A band-filling lower bound for the attractive Hubbard model on the diamond lattice at n = 1/2

Spin-½ electrons move on an infinite three-dimensional lattice with sites A and B in each cell. Each cell's bonds, with the far end's cell offset in brackets, are A–B, B–A(1,0,0), B–A(0,1,0), B–A(0,0,1). Each site has four bonds.

  H = −Σ_bonds t T_ij + Σ_sites U d_i,

with T_ij = Σ_σ (c†_iσ c_jσ + h.c.), n_i = n_i↑ + n_i↓ and d_i = n_i↑ n_i↓. Here t = 1 and U = −4. There are n = 1/2 electrons per site, or 1 per cell, and e is the ground-state energy per site. How well does Pauli's principle for the Hubbard operators bound e?

Bounds are rounded outwards (lower ones down, upper ones up). Gaps and percentages come from the printed numbers.

All sites are equivalent, so a ground state averaged over lattice symmetries and spin rotations has ⟨n_iσ⟩ = 1/4. Split c_σ into ξ_σ = c_σ(1 − n_−σ) and η_σ = c_σ n_−σ. Their mean anticommutators are 3/4 and 1/4, with no cross term. On a site Σ_σ η†η = 2d and ξ†η = 0, so for any μ and λ, H − μN is a quadratic form in (ξ, η). Each level ε of the hopping matrix gives it the block [[ε − μ, ε − λ], [ε − λ, ε − μ − 2]]. Since 0 ≤ A†A ≤ {A, A†} for any sum A of these operators, the matching block of occupations lies between 0 and diag(3/4, 1/4). Its least energy f is the sum of the negative eigenvalues of that diagonal matrix times the form's block. They solve E² − τE + D = 0, with τ the product's trace and D its determinant. With both spins,
  e ≥ 0.5μ + 2 avg f(ε),
where avg is the mean over the levels.

At wave vector k the levels solve ε² − 4 − 2 cos k₁ − 2 cos k₂ − 2 cos k₃ − 2 cos(k₁ − k₃) − 2 cos(k₁ − k₂) − 2 cos(k₂ − k₃) = 0. Let w sum the products of t over the walks of j steps from A to each site. By j:
    1: 1 on B(−1,0,0), B(0,−1,0), B(0,0,−1), B. Σw² = 4.
    2: 4 on A; 1 on A(−1,0,0), A(−1,0,1), A(−1,1,0), A(0,−1,0), A(0,−1,1), A(0,0,−1), A(0,0,1), A(0,1,−1), A(0,1,0), A(1,−1,0), A(1,0,−1), A(1,0,0). Σw² = 28.
    3: 7 on 4 sites; 2 on 12 sites; 1 on 12 sites. Σw² = 256.
    4: 28 on A; 12 on 12 sites; 4 on 6 sites; 2 on 24 sites; 1 on 12 sites. Σw² = 2716.
    5: 64 on 4 sites; 30 on 12 sites; 17 on 12 sites; 6 on 16 sites; 3 on 24 sites; 2 on 12 sites; 1 on 12 sites. Σw² = 31504.
    6: 256 on A; 141 on 12 sites; 72 on 6 sites; 42 on 24 sites; 24 on 12 sites; 9 on 24 sites; 6 on 8 sites; 3 on 48 sites; 1 on 12 sites. Σw² = 387136.
The moment M_j = avg ε^j is (−1)^j w at the start, and M_2j = Σw². So M_2 = 4, M_4 = 28, M_6 = 256 and M_8 = 2716, and odd ones vanish.

A site's |t| add up to 4, so x = ε/4 lies in [−1, 1], and any polynomial p(x) ≤ f there gives a bound. It suffices that p ≤ 0, p ≤ τ and p² − τp + D ≥ 0, which exact root isolation confirms. The mean of x^j is M_j/4^j, shown rounded where it is long.
  μ = −1.9, λ = −0.7: τ = ε + 1.4, D = 0.075ε − 0.1275, p = −1.571x² + 1.018x − 0.18, and −0.95 + 2(−0.18 − 1.571 × 0.25) gives e ≥ −2.0955.
  μ = −2.5, λ = −1.4: τ = ε + 2, D = 0.0375ε − 0.133125, p = −0.732x⁴ + 1.105x³ − 0.573x² + 0.194x − 0.065, and −1.25 + 2(−0.065 − 0.573 × 0.25 − 0.732 × 0.10938) gives e ≥ −1.8267.
  μ = −2.4, λ = −1.3: τ = ε + 1.9, D = 0.0375ε − 0.136875, p = 1.111x⁶ − 0.663x⁵ − 1.717x⁴ + 1.629x³ − 0.434x² + 0.148x − 0.075, and −1.2 + 2(−0.075 − 0.434 × 0.25 − 1.717 × 0.10938 + 1.111 × 0.0625) gives e ≥ −1.8038.
For the last, with each entry rounded from its exact value:
ε | τ | D | roots | f | p
−4 | −2.100 | −0.287 | −2.229, 0.129 | −2.229 | −2.229
−3 | −1.100 | −0.249 | −1.293, 0.193 | −1.293 | −1.306
−2 | −0.100 | −0.212 | −0.513, 0.413 | −0.513 | −0.530
−1 | 0.900 | −0.174 | −0.164, 1.064 | −0.164 | −0.170
0 | 1.900 | −0.137 | −0.069, 1.969 | −0.069 | −0.075
1 | 2.900 | −0.099 | −0.034, 2.934 | −0.034 | −0.047
2 | 3.900 | −0.062 | −0.016, 3.916 | −0.016 | −0.017
3 | 4.900 | −0.024 | −0.005, 4.905 | −0.005 | −0.024
4 | 5.900 | 0.013 | 0.002, 5.898 | 0 | −0.001

Upper bounds come from trial states. Uncorrelated sites, filled at random so as to minimize just the on-site terms, have energy −1. A BCS state (on-site pair amplitudes up to 0.29) gives e ≤ −1.6198. Separate rods holding 3/4 of the bonds, in matrix-product states of bond dimension 50, give e ≤ −1.5335. A gap is the distance from a lower bound to −1.6198, relative to the energy −1 + 1.6198 = 0.6198 gained over the uncorrelated sites.

Higher degrees use longer walks:
highest degree allowed | μ | λ | lower bound | gap | seconds
2 | −1.9 | −0.7 | −2.0955 | 77% | 0.2
4 | −2.5 | −1.4 | −1.8267 | 33% | 0.2
6 | −2.4 | −1.3 | −1.8038 | 30% | 0.2
8 | −2.42 | −1.26 | −1.7864 | 27% | 0.3
12 | −2.43 | −1.28 | −1.7787 | 26% | 0.4
16 | −2.43 | −1.27 | −1.7777 | 25% | 0.5
24 | −2.43 | −1.27 | −1.7773 | 25% | 1

Bounding the two parts of H separately gives −1.2650 for the free band (at degree 24) and −1 for the on-site term, or −2.2650 together, a gap of 104%. The table's last row closes 76% of that. With λ = μ, so that no multiple of ξ†η = 0 is added to H − μ Σ c†c, degree 24 gives −2.1153 in place of −1.7773.

Anderson's bound instead spreads one cell of H − μN over equivalent terms of an operator h on the sites A000 B000 A001 B001 A010 A100, numbered from 1, and takes its lowest level over all particle numbers. Sites are named by position, so B100 is site B of cell (1,0,0). The best weights, at μ = −3.05, round to
  h = −2.17(T_12 + T_25 + T_26)/3 − 1.34 T_23 − 0.49 T_34 − 0.63(d_1 + d_5 + d_6)/3 − 5.49 d_2 − 2.02 d_3 + 0.14 d_4 + 0.38(n_1 + n_5 + n_6)/3 + 3.93 n_2 + 1.61 n_3 + 0.18 n_4.
With 0, 1, 2, … electrons the lowest levels are about 0.00, −0.37, −1.067, −1.066, −1.064, −1.040, −1.048, −1.01, −1.027, −0.39, 0.15, 3.06, 4.20. The proved minimum gives e ≥ [−1.0671 − 3.05]/2 ≥ −2.0586. A separate certificate, not shown, has less rounded coefficients, and its own minimum over all particle numbers gives −2.0578.
Below, n varies, and new upper bounds are from mean-field states.
n | separate parts | degree 24 | cluster | upper bound
1/4 | −1.2513 | −0.9507 | −1.1246 | −0.8629
1/2 | −2.2650 | −1.7773 | −2.0578 | −1.6198
3/4 | −3.1306 | −2.5086 | −2.7076 | −2.2944
1 | −3.8029 | −3.1114 | −3.2361 | −2.8633
The cluster never beats the degree-24 bound here.

Result: −1.7773 ≤ e ≤ −1.6198, a gap of 25%. The lower bound comes from band filling at degree 24, by a separate certificate that is not shown.